Local-energy lower bounds in the ¹Pᵉ sector of charges −1, −1, +2 with masses 1, 1, 1

Particles 1, 2 and 3 have charges −1, −1, +2 and masses 1, 1, 1, and move in continuous space. The first two are identical, with spin ½. With ħ = 1,
H = p₁²/2 + p₂²/2 + p₃²/2 − 2/r₁ − 2/r₂ + 1/r₁₂,
where r₁ and r₂ are measured from particle 3 and p₃ = −p₁ − p₂.
The ¹Pᵉ sector has L = 1, even parity and symmetry in the positions of 1 and 2. It has no s orbitals, so its continuum starts at E∞ = −0.25, the 2p energy of the pair (1, 3), whose reduced mass is 0.5. Bound the bottom E₁ of its spectrum from below without knowing any higher level, with gaps relative to the binding energy B = E∞ − E₁.

Bounds and the final range are rounded outwards (lower ends down, upper ends up). Gaps come from the printed numbers.

Barta's inequality. Every function of the sector with L_z = 1 is A times a function of r₁, r₂, r₁₂, with wⱼ = xⱼ + iyⱼ and A = w₁z₂ − z₁w₂. Exchange symmetry forces a node on r₁ = r₂. Take φ = N exp(−S) with N = A(r₂² − r₁²), which needn't be normalizable. Writing ψ = φf gives ⟨H⟩ = ∫ |φ|² Σᵢ|∇ᵢf|²/(2mᵢ) + ⟨Hφ/φ⟩, so E₁ is at least the infimum of the local energy Hφ/φ = V + Σᵢ(ΔᵢS − |∇ᵢS|² + 2∇ᵢS·∇ᵢN/N)/(2mᵢ), as the kinetic energy annihilates N. The poles of the potential V cancel if S's slope in each distance is exactly that pair's reduced mass times its attraction, divided by 1 plus the order of N's zero where that pair meets, here 0.5 × 2/2 and −0.5 × 1/3. That gives S₀ = 0.5r₁ + 0.5r₂ − (1/6)r₁₂ and, with θᵢ the angle at particle i,
Hφ/φ = −19/36 + (1/12) cos θ₁ + (1/12) cos θ₂ − 0.25 cos θ₃ + (2 + cos θ₃)/(r₁ + r₂),
whose last term is positive and vanishes far out. The rest is least on a straight line, since a stationary triangle would need all three cosines' coefficients to share a strict sign. With particle 1, 2 or 3 in the middle it is −7/9, −7/9 or −1/9, so E₁ ≥ −7/9. Dropping the repulsion and p₃² gives −13/18, which is better. From above, 142 Hylleraas terms give E₁ ≤ −0.2927180, which sets the scale B ≈ 0.04272.

Cubic corrections. Take S = S₀ + P/(ℓ² + r₁² + r₂²) with ℓ = 20, where the cubic P leaves those slopes unchanged wherever two particles meet. Hφ/φ is concave in P, so the best P solves a convex problem. Its terms were dropped one at a time, always the one least missed on a sample of triangles. The table admits them in the reverse order, and gives the best bound so far:
term added | E₁ ≥ | gap/B
(r₁³ + r₂³) | −0.538 | 5.7
(r₁ + r₂)(r₁r₂ − r₁₂²) | −0.453 | 3.8
r₁₂² | −0.398 | 2.5
r₁₂³ | −0.3791 | 2.0
[r₁r₂(r₁ + r₂ − r₁₂) + r₁₂(r₁² + r₂²)/2] | −0.3545 | 1.4
(r₁² + r₂²) | −0.3545 | 1.4
With all the terms, ℓ = 4 gives −0.3797, ℓ = 9 gives −0.3585, ℓ = 50 gives −0.405 and ℓ = 100 gives −0.455.

Certificates. Clearing denominators turns Hφ/φ − E into a polynomial of degree 12, and its Bernstein coefficients are checked to be nonnegative on boxes of size and shape that cover all triangles, however large. With P's coefficients rounded, which can cost a little,
P = −0.47(r₁³ + r₂³) proves E₁ ≥ −0.538;
P = −0.27(r₁³ + r₂³) − 0.15(r₁ + r₂)(r₁r₂ − r₁₂²) proves E₁ ≥ −0.46;
P = 2.4r₁₂² − 0.418(r₁³ + r₂³) − 0.178r₁₂³ − 0.284(r₁ + r₂)(r₁r₂ − r₁₂²) + 0.247[r₁r₂(r₁ + r₂ − r₁₂) + r₁₂(r₁² + r₂²)/2] proves E₁ ≥ −0.3547. On a few triangles, the local energy of S₀ compares as follows with that for the last P, whose three parts use the unrounded slopes:
r₁, r₂, r₁₂ | Hφ/φ for S₀ | S's three slopes | V | terms linear in S | quadratic term | Hφ/φ
7, 14, 14 | −0.389 | 0.435, 0.238, 0.0435 | −0.357 | 0.321 | −0.288 | −0.324
7, 14, 21 | −0.063 | 0.493, 0.301, 0.0222 | −0.381 | 0.294 | −0.204 | −0.291
7, 35, 42 | −0.087 | 0.563, 0.100, 0.0474 | −0.319 | 0.305 | −0.304 | −0.318
14, 21, 28 | −0.285 | 0.380, 0.179, 0.102 | −0.202 | 0.088 | −0.213 | −0.327
14, 70, 70 | −0.438 | 0.535, 0.0418, 0.0965 | −0.157 | 0.157 | −0.309 | −0.309
42, 56, 70 | −0.391 | 0.317, 0.117, 0.143 | −0.069 | 0.015 | −0.175 | −0.229

What holds the cubic bound down at ℓ = 20. The dual optimum (uncertified) is a distribution over the triangles where Hφ/φ is least, here with r₁ ≤ r₂. Each row merges nearby triangles and shows the heaviest:
weight | r₁, r₂, r₁₂
41% | 13.4, 39.6, 49.5
26% | infinitely large, as ≈ 0 : 1.00 : 1.00 (flat)
25% | 3.76, 7.47, 3.71 (flat)
8% | ≈ 0, 12.1, 12.1 (flat)
< 1% | all others

Higher degrees. Take S = S₀ + P/(ℓ² + r₁² + r₂²)ⁿ, with P of degree 2n + 1 and ℓ from a coarse scan:
n | coefficients | ℓ | E₁ ≥ | gap/B | seconds
1 | 6 | 20 | −0.3545 | 1.4 | 0.5
2 | 23 | 30 | −0.29573 | 0.071 | 2
3 | 55 | 20 | −0.29299 | 0.0064 | 10
4 | 106 | 20 | −0.2927517 | 7.9e-4 | 80
So −0.2927517 ≤ E₁ ≤ −0.2927180. The binding energy lies between 0.0427180 and 0.0427517.